⁹⁰Ru in the p1/2–g9/2 shell model with a Gaussian force, spin 6

⁹⁰Ru is modelled as six protons and eight neutrons outside an inert ⁷⁶Sr core, in the finite basis of the orbits 1p1/2 and 0g9/2 at ε = 0 and 0.9 MeV. They interact only through the force v exp(−r₁₂²/b²), for oscillator orbitals of length b, with v = −36, −24, −6 and 15 MeV in triplet-even, singlet-even, triplet-odd and singlet-odd states. Bound E, the lowest of the 2,465 levels with spin I = 6 and either parity.

After allowing for any numerical error, bounds are rounded outwards (lower ones down, upper ones up). Gaps come from the printed numbers.

Diagonal elements of the interaction V, in MeV:
p1/2–p1/2, J = 0, 1: −0.88, −1.56
p1/2–g9/2, J = 4, 5: −1.30, −0.78 (T = 0) and −0.21, −0.54 (T = 1)
g9/2–g9/2, J = 0…9: −1.52, −0.67, −0.82, −0.63, −0.45, −0.57, −0.30, −0.74, −0.27, −2.03
Between J = 0 pairs in p1/2, g9/2, V ≈ [−0.88, −0.36; −0.36, −1.52].

Average over all determinants of protons (p1/2)² (g9/2)⁴, neutrons (p1/2)² (g9/2)⁶. Pair counts times means of the unrounded V, isospin 0 then 1, are 3·(−1.5622) + 3·(−0.8815) for p1/2–p1/2, 10·(−1.0149) + 30·(−0.3933) for p1/2–g9/2 and 13.2·(−1.1319) + 31.8·(−0.4022) for g9/2–g9/2. With Σε = 9, this centroid, taken without regard to spin, is −48.01.

H is the sum over 91 pairs of V + (ε₁ + ε₂)/13, whose lowest eigenvalues, with their (J, T), are at least −1.891 (9⁺, 0), −1.688 (1⁺, 0), −1.570 (0⁺, 1) and −1.231 (4⁻, 0). So E ≥ 91·(−1.891) ≥ −172.09. By Yang's bound one pair state holds at most 14·12/(2·24) = 7/2 pairs, so filling the multiplets gives E ≥ (133/2)·(−1.891) + (21/2)·(−1.688) + (21/2)·(−1.570) + (7/2)·(−1.231) ≥ −164.27.

Minimizing ⟨H⟩ over two-body density matrices that obey necessary conditions gives a lower bound. Coupled to good angular momentum, the matrix has 18 entries, with ⟨I²⟩ = 42 (which fixes the spin only on average) and ⟨T²⟩ ≥ 2. D, Q and G require ⟨O†O⟩ ≥ 0 for O = aa, a†a† and a†a, and T1 and T2 require ⟨O†O + OO†⟩ ≥ 0 for a†a†a† and a†a†a, in blocks labelled by the rank, parity and isospin of O. Where a row's optimum clearly violates a block not yet imposed, one is named. The last row gives up isospin averaging, to fix exactly Z = 6 valence protons.
conditions | blocks, largest size | E ≥ | gap | violated eigenvalue | time
D | 14, 2 | −141.60 | 1806% | G(1⁺, 0): −18 | 20 ms
DQ | 28, 2 | −88.89 | 733% | G(1⁺, 0): −4.0 | 20 ms
DG | 38, 2 | −57.80 | 99% | Q(1⁺, 0): −0.13 | 40 ms
DQG | 52, 2 | −57.66 | 97% | T2(5/2⁺, 1/2): −0.44 | 40 ms
+T1 | 93, 5 | −56.01 | 63% | T2(5/2⁺, 1/2): −0.14 | 40 ms
+T2 | 140, 16 | −54.22 | 26% | – | 0.1 s
+sharp Z | 156, 32 | −54.02 | 22% | – | 0.2 s
From above, diagonalization in the better parity sector (9,240 states, 1 s) gives −52.92. So −54.02 ≤ E ≤ −52.92 MeV, with the lower bound from the +sharp Z row, whose own certificate isn't printed. Gaps to that upper bound are shares of 4.91 MeV, the trial state's gain below the centroid.

In the trial state, the DQG certificate's squares make up its gap of 4.74 MeV (G 99%, Q 1%). Of its 24 G blocks, these matter most. Listed, from unrounded values, are the lowest eigenvalue at the DQ optimum, the MeV lost if the block is dropped, its squares' value in the trial state, and the main transitions in its leading square.
block | eigenvalue | loss | value | transitions
(1⁺, 1) | −1.22 | 2.7 | 0.71 | 78% g9/2→g9/2, 22% p1/2→p1/2
(3⁺, 0) | −1.12 | 0.53 | 0.30 | 100% g9/2→g9/2
(5⁻, 0) | −2.30 | 0.27 | 0.12 | 93% g9/2→p1/2, 7% p1/2→g9/2
(2⁺, 1) | 0.16 | 0.18 | 1.32 | 100% g9/2→g9/2
(1⁺, 0) | −4.00 | 0.079 | 0.07 | 68% p1/2→p1/2, 32% g9/2→g9/2
(0⁺, 1) | −0.27 | 0.071 | 0.02 | 98% p1/2→p1/2
(7⁺, 0) | −1.28 | 0.052 | 0.05 | 100% g9/2→g9/2
(9⁺, 0) | −1.28 | 0.051 | 1.17 | 100% g9/2→g9/2

The orbits' occupations (uncertified), and the number of pairs in the fullest J = 0 isotriplet:
optimum | p1/2 | g9/2 | pairs
DQ | 2.00 | 12.00 | 26.14
DQG | 3.83 | 10.17 | 3.94
+T1 | 3.72 | 10.28 | 3.96
+T2 | 3.86 | 10.14 | 3.06
diagonalization | 3.96 | 10.04 | 2.97

With ⟨H⟩ ≤ −52.92 added, the last rung proves that the lowest state has, on average, 2.92 to 4.00 nucleons in p1/2 and 9.99 to 11.08 in g9/2.